Moment hierarchy for a compass–Γ-type model on the kagome lattice with fully connected hexagons, K = (−1, −1, −1), Γ = 0.5

Spins 1/2 with Pauli matrices σ = (X, Y, Z) sit on the infinite kagome lattice with fully connected hexagons. Its 2D cell has three sites (A1 to A3), and A2(0,1) is A2 shifted by (0,1) cells. Each cell's 15 bonds form three symmetry classes:
class 1, K₁ = −1: x-bonds A1–A2(0,1), A1–A3(−1,1), A2–A3(−1,0); y-bonds A1–A2, A1–A3, A2–A3 (making a connected net)
class 2, K₂ = −1: x-bonds A1–A2(1,0), A1–A3(0,1), A2–A3(−1,1); y-bonds A1–A2(−1,1), A1–A3(−1,0), A2–A3(0,−1) (second neighbours, making separate nets)
class 3, K₃ = −1: z-bonds A1–A1(1,0), A2–A2(1,−1), A3–A3(0,1) (diameters of the hexagons, making chains)
H = Σ K σᵞᵢσᵞⱼ + Γ Σ (σᵅᵢσᵝⱼ + σᵝᵢσᵅⱼ) counts each bond once, with Γ = 0.5. Here γ is the bond's own axis, and α and β are the other two. Bound the ground-state energy per site, e.

Bounds and proved ranges are rounded outwards (lower ends down, upper ends up). Gaps and percentages come from the printed numbers.

Let k₁, k₂, k₃ be the means of ⟨σᵞσᵞ⟩ over each class and g₁, g₂, g₃ those of ⟨σᵅσᵝ + σᵝσᵅ⟩ over each class. Then e = −2k₁ − 2k₂ − k₃ + g₁ + g₂ + 0.5 g₃. A symmetry that permutes the bonds' axes permutes X, Y and Z with them, by a rotation that includes time reversal if the permutation is odd. One bond is diagonal in Bell states, with levels 1, 1, −2, 0. Term by term, e ≥ −5 × 2 = −10.0000.

Any state bounds e from above. These repeat a unit along the given cell vectors, perhaps with commuting or disjoint gates on top, so that interval arithmetic can evaluate them on the infinite lattice.
optimized unit | repeated by | e ≤
three unentangled spins | (1,0) (0,1) | −2.6861
three spins with 15 commuting gates exp(−iθSᶻSᶻ), one a bond, in local axes | (1,0) (0,1) | −2.9632
one 15-site cluster | (2,−3) (1,1) | −2.9425
one 15-site cluster joined by three 4-site and one 3-site gate | (2,−3) (1,1) | −3.0318

The matrix ⟨P†Q⟩ over any list of operators is positive semidefinite in every state. A ground state averaged over symmetries keeps its energy, so entries can be equated under translations and 6 point operations, and many vanish or coincide by spin symmetries and time reversal. Optimizing over the remaining entries, or moments, is a semidefinite program, whose dual certificate is verified in interval arithmetic. The list is centred on A1, with 1 included, and reach is the sum of an operator's sites' distances from the centre, in bonds. For example, with A1, A2(0,1), A2, A2(1,0) as sites 0 to 3, the matrix's real part includes
P \ Q | X₀ | X₁ | X₃ | iZ₀Z₁ | iZ₀Z₃
X₀ | 1 | k₁ | k₂ | ⟨Y₀Z₁⟩ | ⟨Y₀Z₃⟩
X₁ | k₁ | 1 | ⟨X₁X₃⟩ | ⟨Z₀Y₁⟩ | 0
X₃ | k₂ | ⟨X₁X₃⟩ | 1 | 0 | ⟨Z₀Y₃⟩
iZ₀Z₁ | ⟨Y₀Z₁⟩ | ⟨Z₀Y₁⟩ | 0 | 1 | k₃
iZ₀Z₃ | ⟨Y₀Z₃⟩ | 0 | ⟨Z₀Y₃⟩ | k₃ | 1

rung | operators added (how many) | moments | e ≥ | relative gap to −3.0318 | seconds
1 | X, Y, Z to reach 1 (33); H's own bond strings to reach 1 (30) | 99 | −3.5010 | 15% | <0.1
2 | X, Y, Z to reach 2 (123) | 384 | −3.4448 | 14% | 0.4
3 | other Pauli strings on bonds to reach 1 (60) | 384 | −3.2085 | 5.8% | 0.8
4 | X, Y, Z to reach 3 (267); H's own bond strings to reach 2 (96) | 2902 | −3.1841 | 5.0% | 24

Starting from rung 3's −3.2085, each group of operators is either dropped or extended by one shell, and the extensions' gains were used to choose rung 4:
operators | e ≥ if dropped | next reach (how many) | moments | e ≥ if extended
X, Y, Z | −3.4086 | 3 (267) | 849 | −3.1841
H's own bond strings | −3.2247 | 2 (96) | 2437 | −3.2085
other Pauli strings on bonds | −3.4448 | not run | – | –
Dropping other Pauli strings on bonds costs most, 0.2363 or 134% of that rung's gap. Of the extensions that were run, that of X, Y, Z gains most, 0.0244 or 14% of that rung's gap.

Rung 4 raises the −10.0000 found by hand to −3.1841, with a separate certificate that isn't printed. So −3.1841 ≤ e ≤ −3.0318, which is 0.3457 to 0.4980 below the unentangled state's −2.6861. Minimizing and maximizing a mean under rung 3 and e ≤ −3.0318 bounds it too.
symmetry-averaged mean | rung 4, uncertified | best trial state | proved range
k₁ | 0.382 | 0.355 | 0.218 to 0.516
k₂ | 0.375 | 0.343 | 0.208 to 0.510
k₃ | 0.343 | 0.354 | not run
g₁ | −0.720 | −0.756 | not run
g₂ | −0.732 | −0.748 | not run
g₃ | 0.246 | 0.448 | −0.745 to 0.733

At other values of Γ, rung 3 and a state with commuting gates, its repeating unit and angles chosen afresh for each row, give these bounds, beside some of the rung's uncertified means:
Γ | e ≥ | e ≤ | relative gap | g₁ | g₂ | g₃
−0.1 | −2.4079 | −2.3052 | 4.5% | 0.44 | 0.44 | 0.78
0.1 | −2.3473 | −2.2536 | 4.2% | −0.19 | −0.18 | −0.40
0.3 | −2.6972 | −2.5071 | 7.6% | −0.61 | −0.62 | 0.12
0.7 | −3.7542 | −3.4864 | 7.7% | −0.73 | −0.75 | 0.19
0.9 | −4.3129 | −3.9962 | 7.9% | −0.74 | −0.75 | 0.17
1.3 | −5.4486 | −5.0204 | 8.5% | −0.74 | −0.75 | 0.13